The spin population of C4 in CH₂CHCHCHO from energy bounds alone

C₄H₅O is the planar all-trans zigzag CH₂–CH–CH–CH–O, numbered 1 to 5 in that order. Its chain bonds lie in the yz plane at ±30° to +y, with the even atoms towards +z, and all its angles are 120°. It has C1–C2 = 1.38, C2–C3 = 1.41, C3–C4 = 1.45, C4–O5 = 1.23 and C–H = 1.09 Å. Ĥ is the Coulomb Hamiltonian of 5 π electrons (32 more are frozen) in 5 orbitals: π₁² π₂² π₃¹ of Hartree–Fock (ROHF) in cc-pVDZ, and the 2 virtual π combinations closest to the STO-3G space. Its rounded integrals define a finite-basis problem, not the continuum one. Energies are in mEh, with totals counted from E(ROHF) = −229.194 Eh. The spin-averaged Fock levels are π₁ −525 (52% on O5), π₂ −424 (45% on C2), π₃ −142 (59% on C3), π₄ 237 (34% on C4) and π₅ 361. Percentages are uncertified weights of orbitals on atoms and, below, of vectors in excitations i → a of the ROHF determinant (only the largest are listed).

ψ is the lowest of 75 ²A″ states (in Cs), and A is the spin population of C4, n↑ − n↓ on that atom for the largest S_z. Operators are projected on these states. Atomic orbitals are the valence STO-3G functions, projected on the active orbitals and Löwdin-orthogonalized. Enclose ⟨A⟩ in ψ from the concavity of the lowest energy of Ĥ + λA, using a sharp floor under the second level and these trial states, found anew at each λ in fixed orbitals: Ritz vectors in the Hartree–Fock determinant's Krylov spaces. Bounds are rounded outwards. Widths are taken from the printed bounds; other table entries, intermediate steps and diagnostics use unrounded values.

As exceptions, the worked example's bounds on ⟨A⟩, its δ, each λ* and ratios quoted in the text come from the printed numbers. The Ritz bound U is rounded up, and Temple's L down.

The ROHF value is 0.0345. A's spectrum lies between A₋ = −1 and A₊ = 1. With ψ as a trial state, the lowest ²A″ level of Ĥ + λ(A − 0.03) obeys E₀(λ) ≤ E₀(0) + λ(⟨A⟩ − 0.03). So ⟨A⟩ is enclosed by a Ritz bound U ≥ E₀(0) and Temple's L = E − σ²/(β − E) ≤ E₀(±λ), where E and σ are a trial state's mean energy and spread. β is the second level (at λ = 0, 55% π₂ → π₃) rounded down, and is proved by an untimed Cholesky factorization after lifting the lowest state. λ is in mEh.

Krylov 6 (6 functions) has U = −63.581. At λ = 50, L = −69.6403 − 9.3984²/(73 + 69.6403) ≈ −70.260, so ⟨A⟩ ≥ 0.03 + (−70.260 + 63.581)/50 ≈ −0.104. At λ = −20, L = −61.8825 − 9.3104²/(71 + 61.8825) ≈ −62.535, so ⟨A⟩ ≤ 0.03 + (−63.581 + 62.535)/20 ≈ −0.022.
λ | E | σ | β | L | ⟨A⟩
−100 | −61.724 | 16.7 | 50 | −64.211 | ≤ 0.037
−50 | −60.375 | 9.92 | 66 | −61.154 | ≤ −0.018
−20 | −61.882 | 9.31 | 71 | −62.535 | ≤ −0.022
−10 | −62.670 | 9.36 | 72 | −63.322 | ≤ 0.005
−5 | −63.111 | 9.40 | 73 | −63.761 | ≤ 0.066
0 | −63.581 | 9.44 | 73 | −64.234 | –
10 | −64.605 | 9.50 | 74 | −65.256 | ≥ −0.138
20 | −65.731 | 9.53 | 74 | −66.382 | ≥ −0.111
50 | −69.640 | 9.40 | 73 | −70.260 | ≥ −0.104
100 | −77.540 | 8.62 | 69 | −78.047 | ≥ −0.115
200 | −96.739 | 6.76 | 55 | −97.041 | ≥ −0.138

Summed over excited states, the uncertified curvature −E₀″(0) is χ = 2×0.112²/137 (55% π₂ → π₃) + 2×0.231²/196 (48% π₁ → π₃) + 2×0.127²/407 (53% π₃ → π₅) + 2×0.163²/554 (51% π₁ → π₄) + … ≈ 0.00112. If the uncertainty δ = U − L(0) = 0.653 and χ stayed constant, ±λ would give a width of 2δ/λ + χλ, which is least, 0.076, at λ* = √(1.306/0.00112) ≈ 34. Of the actual 0.082, rounding aside, about 45% comes from curvature, 42% from the errors of L and the rest from the error of U.

For each trial space, trying round λ in a range set by λ*, the excitation gap and A's spread, and with the width in units of 0.100, the distance from ROHF's 0.034 to the uncertified true −0.066:
trial | dimension | ms each | δ | λ* | best λ tried | lower | upper | width
ROHF | 1 | <0.1 | 600 | 1000 | 200, −100 | A₋ | A₊ | 20
Krylov 2 | 2 | 0.1 | 51 | 300 | 500, −100 | −0.5 | 0.7 | 12
Krylov 4 | 4 | 0.2 | 3.9 | 83 | 200, −50 | −0.17 | 0.04 | 2.1
Krylov 6 | 6 | 0.3 | 0.65 | 34 | 50, −20 | −0.104 | −0.022 | 0.82
Krylov 8 | 8 | 0.4 | 0.076 | 12 | ±10 | −0.079 | −0.052 | 0.27
Krylov 12 | 12 | 0.5 | 0.0018 | 1.8 | ±2 | −0.0684 | −0.0642 | 0.042

From Krylov 6 to Krylov 12, δ shrinks 360-fold and the width 20-fold. The ROHF value, 0.034496, is first excluded by Krylov 6, and Krylov 12 proves that correlation in this space lowers ⟨A⟩ by 0.0986 to 0.1029. ⟨A⟩ is negative, as Krylov 6 is the first to prove, which no single ROHF determinant can reproduce. Of the uncertified shift, −0.100, changes of spin occupation (chiefly π₁ +0.016, π₂ +0.027, π₃ −0.081, π₄ +0.021 and π₅ +0.017) supply 0.015. The other −0.115 is off-diagonal, A_pq times the spin density matrix, with its largest terms from π₁–π₅ (2×0.301×(−0.0898) ≈ −0.054), π₁–π₄ (2×0.347×(−0.0400) ≈ −0.028) and π₂–π₄ (2×0.0745×(−0.147) ≈ −0.022).

Varying C1–C2, with new orbitals but λ kept near its best value above, Krylov 12 gives:
C1–C2 | ROHF value | β − U | δ | λ | lower | upper
1.20 Å | 0.04 | 171 | 0.00064 | ±1 | −0.0793 | −0.0769
1.38 Å | 0.03 | 137 | 0.0018 | ±2 | −0.0684 | −0.0642
1.70 Å | 0.003 | 129 | 0.00055 | ±1 | −0.0232 | −0.0205

So ⟨A⟩ rises at each step from 1.20 Å to 1.70 Å.